Weighted clusters for the spin-1 bilinear-biquadratic model on a four-coordinated tetragonal net, J = (1, 1, 0.3), b = 1.5

Spins 1 sit on an infinite four-coordinated tetragonal net. Its 3D cell has eight sites (A1 to A8), and A6(0,1,−1) is A6 shifted by (0,1,−1) cells. Each cell's 16 bonds form three symmetry classes:
class 1, J₁ = 1: A1–A2, A1–A3, A2–A5, A3–A5, A4–A6, A4–A8, A6–A7, A7–A8 (making squares)
class 2, J₂ = 1: A1–A6(0,1,−1), A2–A7(1,1,0), A3–A4, A5–A8(1,0,−2) (making dimers)
class 3, J₃ = 0.3: A1–A8(1,1,−1), A2–A4(1,0,−1), A3–A7(0,1,0), A5–A6(0,0,−1) (making dimers)
H = Σ J [Sᵢ·Sⱼ + b (Sᵢ·Sⱼ)²] counts each bond once, with b = 1.5 and ħ = 1. Bound the ground-state energy per site, e.

Bounds are rounded outwards (lower ones down, upper ones up). Unless stated otherwise, gaps and percentages come from the printed numbers.

Let c₁, c₂, c₃ be the means of ⟨S·S⟩ over each class and q₁, q₂, q₃ those of ⟨(S·S)²⟩ over each class. Then e = c₁ + 0.5 c₂ + 0.15 c₃ + 1.5 q₁ + 0.75 q₂ + 0.225 q₃. One bond has S·S = −2, −1, 1 at total spin 0, 1, 2, with levels 4, 0.5, 2.5 in classes 1 and 2; 1.2, 0.15, 0.75 in class 3. Term by term, e ≥ (3/2) × 0.5 + (1/2) × 0.15 = 0.8250.

Any state bounds e from above. These repeat a unit along the given cell vectors, perhaps with commuting or disjoint gates on top, so that interval arithmetic can evaluate them on the infinite lattice.
optimized unit | repeated by | e ≤
eight unentangled spins | (1,0,0) (0,1,0) (0,0,1) | 2.475 + 10⁻⁶
two 8-site clusters | (1,0,0) (0,2,1) (0,0,1) | 2.1097
two 8-site clusters joined by four 3-site and two 2-site gates | (1,0,0) (0,2,1) (0,0,1) | 2.0189

For Anderson's cluster bound, spread one cell's total couplings, 8 for c₁, 4 for c₂, 1.2 for c₃, 12 for q₁, 6 for q₂ and 1.8 for q₃, over the matching terms in a cluster, to make an operator W. Averaged over its symmetry copies, ⟨W⟩ = 8e in the ground state, so e ≥ λ/8 for its lowest eigenvalue λ. The weights can be tuned, and other terms added with weights that cancel over equivalent places, since neither changes that average. These are five of 37 clusters tried with tuned weights, each the best trade-off of bound and simplicity in its size range, except IV, picked as a weaker contrast:
I, A1 with its four neighbours: A1, A8(1,1,−1), A3, A2, A6(0,1,−1)
II, A1 with its four neighbours and one further site: A1, A8(1,1,−1), A3, A2, A6(0,1,−1), A5
III, a class-2 bond with its six neighbours: A1, A6(0,1,−1), A5(0,1,0), A8(1,1,−1), A3, A7(0,1,−1), A2, A4(0,1,−1)
IV, an octagon: A1, A3, A7(0,1,0), A2(−1,0,0), A4(0,0,−1), A3(0,0,−1), A7(0,1,−1), A6(0,1,−1)
V, a class-2 bond with its six neighbours and two further sites: A1, A6(0,1,−1), A5(0,1,0), A8(1,1,−1), A3, A7(0,1,−1), A2, A4(0,1,−1), A5, A8(0,1,−1)

The table has certified lower bounds on e, with the number of free weights in brackets. The gap is from a row's best bound to the best trial state's energy, relative to 1.2811, that state's depth below the infinite-temperature energy 3.3.
cluster | sites | bonds by class | equal weights | tuned weights | added pair terms | added four-site terms | gap | seconds
I | 5 | 2+1+1 | 1.5224 | 1.5224 (2) | none free | none free | 39% | <0.1
II | 6 | 4+1+1 | 1.5075 | 1.5583 (6) | 1.5887 (8) | 1.5887 (9) | 34% | 0.2
III | 8 | 4+1+2 | 1.5708 | 1.5708 (2) | none free | none free | 35% | 0.5
IV | 8 | 2+3+3 | 1.1452 | 1.2509 (4) | 1.2555 (6) | none free | 60% | 0.8
V | 10 | 8+1+2 | 1.5960 | 1.6901 (6) | 1.7167 (8) | not run | 24% | 38
On V, tuned weights close 22% of the gap from 1.5960 and added pair terms 6.3%. The 6 sites of II beat the 8 of IV by 0.3332.

Number the sites of V from 1 to 10. Each row's terms share its weight evenly.
for | terms | equal weight | mean in a ground state of that W | tuned weight
c₁ | 1–5, 2–6 | 2 | −0.099 | 3.5
c₁ | 1–7, 2–8 | 2 | −0.099 | 3.5
c₁ | 5–9, 6–10 | 2 | −0.939 | 0.5
c₁ | 7–9, 8–10 | 2 | −0.939 | 0.5
c₂ | 1–2 | 4 | −0.934 | 4
c₃ | 1–4, 2–3 | 1.2 | −0.575 | 1.2
q₁ | 1–5, 2–6 | 3 | 1.234 | 4.9
q₁ | 1–7, 2–8 | 3 | 1.234 | 4.9
q₁ | 5–9, 6–10 | 3 | 1.005 | 1.1
q₁ | 7–9, 8–10 | 3 | 1.005 | 1.1
q₂ | 1–2 | 6 | 1.003 | 6
q₃ | 1–4, 2–3 | 1.8 | 1.054 | 1.8
Equal weights let c₁ be −0.939 on 5–9 but −0.099 on the equivalent 1–5. Tuning gives these two terms the weights 0.25 and 1.8, and both means become −0.376 in a mixture of the tuned W's lowest states. For total Sᶻ = 0, 1, 2, 3, 4, W's lowest levels are 13.5210, 13.5509, 13.5509, 13.6297, 13.7730, and no other sector goes below the least of them. With these rounded weights, interval Cholesky factorization proves W ≥ 13.5209, so e ≥ 1.6901.

That optimum still tells apart operators that the lattice makes equivalent. Added terms equalize the sets (a) and (b) in turn.
set | added terms | mean just before its turn | weight
(a) | (S·S)² on 1–9, 2–10 | 1.424 | −0.49
(a) | (S·S)² on 5–7, 6–8 | 2.119 | 0.49
(b) | S·S on 1–9, 2–10 | −0.018 | −0.14
(b) | S·S on 5–7, 6–8 | 0.305 | 0.14
The twelve earlier weights are now 3.22, 3.22, 0.78, 0.78, 4, 1.2, 4.27, 4.27, 1.73, 1.73, 6, 1.8. With this rounding, W ≥ 13.7319, so e ≥ 1.7164, a gain of 0.0263. With unrounded weights, the two steps bring 87% and 13% of the gain. The table's 1.7167 comes from a separate certificate, with the weights tuned to seven decimals.

The best lower bound is the table's entry for V with added pair terms, whose certificate isn't printed. So 1.7167 ≤ e ≤ 2.0189, which is 0.4561 to 0.7583 below the unentangled state's 2.475. Diagonalizing 8 sites with periods (1,0,0) (0,1,0) (0,0,1) gives an uncertified 2.0075.
uncertified mean | optimum of cluster V | best trial state | difference × coefficient in e
c₁ | −0.4231 | −0.4049 | 0.0182
c₂ | −0.8380 | −0.4823 | 0.1779
c₃ | −0.0830 | 0.0000 | 0.0125
q₁ | 1.0517 | 1.0722 | 0.0308
q₂ | 1.0097 | 1.0486 | 0.0292
q₃ | 1.0513 | 1.2002 | 0.0335
The last column adds up to 0.3021, which differs from cluster V's gap of 0.3022 owing to rounding.

Retuning cluster III, without added terms, at other values of b gives these bounds, beside some of its uncertified means:
b | e ≥ | q₁ | q₂ | q₃
0 | −2.1077 | 2.36 | 2.38 | 1.95
0.5 | −0.2918 | 1.16 | 1.55 | 1.54
1 | 0.6853 | 1.04 | 1.17 | 1.28
2 | 2.4297 | 1.01 | 1.04 | 1.15
2.5 | 3.2772 | 1.01 | 1.03 | 1.12
3.5 | 4.9565 | 1.00 | 1.01 | 1.09
Used as a trial state at another b, the original ground state has energy e + (q₁ + 0.5 q₂ + 0.15 q₃)(b − 1.5), which can't be below that row's bound. Since e ≤ 2.0189, b = 0.5 gives q₁ + 0.5 q₂ + 0.15 q₃ ≤ (−0.2918 − 2.0189)/(−1) ≤ 2.311.